Two qubits with XY exchange, and two modes with anisotropic and longitudinal coupling

With Pauli matrices X, Y, Z and untruncated oscillators a and b, in units of a's quantum,
H = 0.25(Z₁ + Z₂) + 0.25(X₁X₂ + Y₁Y₂) + a†a + 1.5b†b + [(0.3(X₁ + X₂) + 0.15i(Y₁ + Y₂))a† + h.c.] + 0.3Z₁(b + b†).
Bound the ground energy E from below, by sums of squares and by constraints on the ground state's moments.

Bounds are rounded outwards (lower ones down, upper ones up). Gaps and percentages come from the printed numbers, unless stated otherwise.

H is real and commutes with Z₁Z₂(−1)^(a†a). A Ritz state with up to 6 quanta gives E ≤ −0.77013374, which is S ≈ 0.270 below the uncoupled level at −0.500. Dropping the squares A†A with A = 0.3(X₁ + X₂) + 0.15i(Y₁ + Y₂) + a and 1.5A†A with A = 0.2Z₁ + b leaves −0.285 + 0.34(Z₁ + Z₂) + 0.07X₁X₂ + 0.205Y₁Y₂, so E ≥ −0.9783, a gap of 0.77 S.

Any other squares A†A may be dropped too, if what remains acts on the qubits alone. Letting A combine a, a†, b, b† and qubit operators of the same symmetry gives −0.7836, closing 94% of that gap. Further terms in A, the best pair first, with the runners-up in brackets:
Z₁a and Z₁a†: −0.7771, 97% closed (in their place, the pair with Z₂a would reach about −0.7771 and that with X₁b −0.7785).
X₁b and X₁b†: −0.7718, 99% closed (in their place, the pair with iY₁b would reach about −0.7718 and that with iY₁a −0.7730).
iY₁b and iY₁b†: −0.77098, 99.6% closed (in their place, the pair with Z₂a would reach about −0.77102 and that with Z₁Z₂a −0.77119).

Pruned and rounded, such a certificate is H = R + Σ Qᵢⱼvᵢ†vⱼ, with Q positive semidefinite and given by its lower triangle:
v = (X₁, iY₁, X₂, iY₂, a, a†),
Q = [0.152; −0.115, 0.143; 0.137, −0.104, 0.152; −0.104, 0.133, −0.115, 0.143; 0.199, 0.032, 0.199, 0.032, 0.897; 0.101, −0.118, 0.101, −0.118, 0, 0.103].
v = (Z₁, b),
Q = [0.061; 0.3, 1.5].
Expanding reproduces H's terms with oscillators, here up to adjoints:
X₁a: 0.199 + 0.101 = 0.3
iY₁a: −0.032 − 0.118 = −0.15
X₂a: 0.199 + 0.101 = 0.3
iY₂a: −0.032 − 0.118 = −0.15
Z₁b: 0.3
a†a: 0.897 + 0.103 = 1
b†b: 1.5
What remains is R = −0.754 + 0.02(Z₁ + Z₂) − 0.024X₁X₂ − 0.016Y₁Y₂, whose lowest eigenvalue gives E ≥ −0.795. This short version closes 88% of the first gap.

Allowing every A that is linear in the oscillators is the same as minimizing ⟨H⟩ over moments of degree 2 with all ⟨A†A⟩ ≥ 0, and gives −0.770225. An eigenstate also has ⟨[H, O]⟩ = 0, which that optimum violates. Of the most violated cases, these four gain most, with shares from unrounded bounds:
[H, Z₁b] = −0.3 − 1.5Z₁b + 0.5i(X₁Y₂b − Y₁X₂b) + 0.3(X₁ab − X₁a†b) − 0.6i(Y₁ab + Y₁a†b) has the mean 0.0011. Imposed alone, it closes under 1% of what is left.
[H, Z₁Z₂b] = −0.3Z₂ − 1.5Z₁Z₂b + 0.3(X₁Z₂ab − X₁Z₂a†b + Z₁X₂ab − Z₁X₂a†b) − 0.6i(Y₁Z₂ab + Y₁Z₂a†b + Z₁Y₂ab + Z₁Y₂a†b) has the mean −0.0010. Imposed alone, it closes under 1% of what is left.
[H, X₁a] = −0.3 + 0.15Z₁ − 0.3X₁X₂ − 0.15iX₁Y₂ − X₁a + 0.5iY₁a − 0.5iZ₁Y₂a − 0.3(Z₁a² − Z₁a†a) + 0.6i(Y₁ab + Y₁b†a) has the mean 3.1e-4. Imposed alone, it closes under 1% of what is left.
[H, X₁X₂b] = 0.3iY₁X₂ − 1.5X₁X₂b + 0.5i(X₁Y₂b + Y₁X₂b) − 0.3(X₁Z₂ab − X₁Z₂a†b + Z₁X₂ab − Z₁X₂a†b) + 0.6i(Y₁X₂b² + Y₁X₂b†b) has the mean −3.6e-4. Imposed alone, it closes under 1% of what is left.
A ground state has ⟨O†[H, O]⟩ ≥ 0 as well, since O cannot lower its energy. The cases that limit the fourth moments are
O = a²: ⟨0.6(X₁a†²a + X₂a†²a) + 0.3i(Y₁a†²a + Y₂a†²a) + 2a†²a²⟩ ≤ 0.
O = ab: ⟨0.3(Z₁a†b†a + X₁a†b†b + X₂a†b†b) + 0.15i(Y₁a†b†b + Y₂a†b†b) + 2.5a†b†ab⟩ ≤ 0.
O = b²: ⟨0.6Z₁b†²b + 3b†²b²⟩ ≤ 0.

In the table O runs over the products whose commutator fits the degree, and ⟨Oᵢ†[H, Oⱼ]⟩ is a positive matrix.
constraints | moments | lower bound | gap/S | time
degree 2: squares | 65 | −0.770225 | 3.4e-4 | 10 ms
and [H, O] | 65 | −0.770199 | 2.4e-4 | 10 ms
and O†[H, O] | 65 | −0.770199 | 2.4e-4 | 20 ms
degree 4: squares alone | 291 | −0.770225 | 3.4e-4 | 0.1 s
and O†[H, O] for O = a², ab, b² | 291 | −0.7701359 | 8.0e-6 | 0.1 s
and [H, O] | 291 | −0.77013458 | 3.1e-6 | 0.2 s
and O†[H, O] | 291 | −0.77013376 | 7.4e-8 | 0.8 s
Squares of degree 4 alone gain nothing, as their quartic terms cannot cancel. The solver's residuals are bounded with the ground state's ‖aᵏψ‖ ≤ 0.9ᵏ and ‖bᵏψ‖ ≤ 0.2ᵏ, which follow from taking those powers for O. Maximizing ⟨H⟩ under the last row's constraints gives E ≤ −0.7701337 with no trial state.

With ⟨H⟩ held below the Ritz bound, the sixth row encloses these moments of the equal mixture of ground states:
moment | first row's optimum (uncertified) | proved
⟨Z₁⟩ | −0.886 | [−0.8860, −0.8859]
⟨Z₂⟩ | −0.873 | [−0.8727, −0.8726]
⟨X₁X₂⟩ | 0.203 | [0.2028, 0.2029]
⟨Y₁Y₂⟩ | −0.009 | [−0.0090, −0.0089]
⟨X₁a⟩ | −0.259 | [−0.2587, −0.2586]
⟨iY₁a⟩ | 0.198 | [0.1975, 0.1976]
⟨X₂a⟩ | −0.276 | [−0.2764, −0.2763]
⟨iY₂a⟩ | 0.213 | [0.2134, 0.2135]
⟨Z₁b⟩ | −0.179 | [−0.1788, −0.1787]